Bounds on the charge gap of a C₁₁H₁₁ radical with one heptagon in the Hubbard model

The molecule is C₁₁H₁₁, with the SMILES [CH2]C(=C)C=C1C=CC=CC=C1. Its 11 carbons, numbered in that order, have one π orbital each, and the 11 bonds are 1–2–3, 4–5–…–11, 2–4 and 5–11. The Hamiltonian is H = −t Σ hᵢⱼ + U Σ nᵢ↑nᵢ↓, where hᵢⱼ = Σσ (c†ᵢσ cⱼσ + h.c.) hops along a bond. Here t = 1 and U = 2, so energies are in units of t.

E(N) is the lowest energy of this finite lattice model with N π electrons and any spin. We bound Δ = E(12) + E(10) − 2E(11), the model's ionization energy less its electron affinity.

Bounds are rounded outwards (lower ones down, upper ones up). Differences and percentages come from the printed numbers.

The Hückel levels are −2.1649, −1.7617, −1.2996, −1.2470, −0.1737, 0, 0.4450, 0.6855, 1.6102, 1.8019 and 2.1042, so 11 free electrons leave an open shell, with one in the orbital at 0. Atom by atom, the frontier orbital is (0.71, 0, −0.71, 0, 0, 0, 0, 0, 0, 0, 0) at 0.

energy | N = 10 | N = 11 | N = 12 | second difference
free electrons | −13.2938 | −13.2938 | −13.2938 | 0.0000
least interaction energy | 0 | 0 | 2 | 2
best determinant found (upper bounds) | −9.137 | −8.134 | −6.778 | 0.353
Lanczos vector (upper bounds) | −9.680 | −8.838 | −7.367 | 0.629

The Lanczos vectors have spins 1, 1/2 and 0. To prove Δ > 0, lower bounds on E(10) and E(12) must add up to more than 2×(−8.838) = −17.676. For each N we minimize ⟨H⟩ over moments for which ⟨A†B⟩ is a positive semidefinite matrix and ⟨A†(Σnᵢ − N)⟩ = 0, averaging over the four permutations of the atoms that preserve H, and verify the dual solution in interval arithmetic. For N = 11 every multiplet has a member with total Sᶻ = ½, so that is fixed too. Rung 0 draws A and B from 1, cᵢσ, nᵢ, nᵢ↑nᵢ↓, cᵢ↑cᵢ↓ and the spins Sᵢ, and each later rung adds a family, all together with adjoints, spin-rotated images and i ↔ j.

rung | added | most moments | seconds | E(10) ≥ | E(11) ≥ | E(12) ≥ | Δ ≥ | Δ ≤
0 | – | 373 | 0.5 | −13.224 | −13.178 | −11.188 | −6.736 | 9.309
1 | nᵢ↓cᵢ↑ on the 11 atoms | 533 | 0.7 | −10.337 | −9.483 | −8.212 | −0.873 | 1.919
2 | Sᶻᵢcⱼ↑ + S⁻ᵢcⱼ↓ on the 11 bonds | 1097 | 3.0 | −9.971 | −9.120 | −7.781 | −0.076 | 1.193
3 | Sᶻᵢcₖ↑ + S⁻ᵢcₖ↓ on the 13 pairs i, k two bonds apart | 2209 | 13 | −9.843 | −8.987 | −7.641 | 0.192 | 0.927
4 | c†ᵢσ cⱼσ′ and cᵢσ cⱼσ′ on the 11 bonds | 2912 | 25 | −9.841 | −8.983 | −7.639 | 0.196 | 0.919
5 | c†ⱼ↓cᵢ↑cᵢ↓ on the 11 bonds | 4024 | 49 | −9.813 | −8.969 | −7.598 | 0.265 | 0.891

Rung 3 is the first to prove Δ > 0. By the last, 11 electrons are favoured over both 10 and 12 for every chemical potential between −8.838 + 9.813 = 0.975 and −7.598 + 8.838 = 1.240. The last brackets on the three energies are 0.133, 0.131 and 0.231 wide, which makes that on Δ 0.626 wide, or 100% of the trial states' |Δ|.

Rung 4 gives these bounds when it is told less about the sector.

rung 4 with | E(10) ≥ | E(11) ≥ | E(12) ≥ | Δ ≥ | Δ ≤
no condition on Sᶻ | −9.841 | −8.989 | −7.639 | 0.196 | 0.931
only ⟨Σnᵢ⟩ = N | −9.841 | −8.989 | −7.639 | 0.196 | 0.931

These are some of the last rung's uncertified moments, with the symmetry-averaged trial states' in brackets.

moment | N = 10 | N = 11 | N = 12
⟨n₁⟩ | 0.962 (0.977) | 1.016 (1.020) | 1.108 (1.042)
⟨n₂⟩ | 0.964 (0.976) | 1.012 (1.012) | 1.073 (1.031)
⟨n₄⟩ | 0.929 (0.930) | 1.065 (1.086) | 1.145 (1.162)
⟨n₅⟩ | 0.900 (0.892) | 1.007 (1.011) | 1.071 (1.052)
⟨n₆⟩ | 0.876 (0.869) | 0.976 (0.963) | 1.094 (1.148)
⟨n₇⟩ | 0.887 (0.881) | 0.987 (0.987) | 1.067 (1.067)
⟨n₈⟩ | 0.879 (0.874) | 0.979 (0.976) | 1.087 (1.121)
Σ⟨nᵢ↑nᵢ↓⟩ | 1.308 (1.396) | 1.694 (1.799) | 2.268 (2.387)

For other values of U rung 3 gives:

U | E(10) | E(11) | E(12) | Δ ≥ | trial Δ | Δ ≤
1 | [−11.308, −11.234] | [−10.901, −10.853] | [−10.130, −10.073] | 0.268 | 0.399 | 0.495
4 | [−7.823, −7.450] | [−6.336, −6.038] | [−3.718, −3.180] | 0.535 | 1.446 | 2.042
8 | [−5.819, −5.232] | [−3.716, −3.450] | [2.192, 2.939] | 3.273 | 4.607 | 5.139
16 | [−4.399, −3.760] | [−1.934, −1.798] | [11.586, 12.329] | 10.783 | 12.165 | 12.437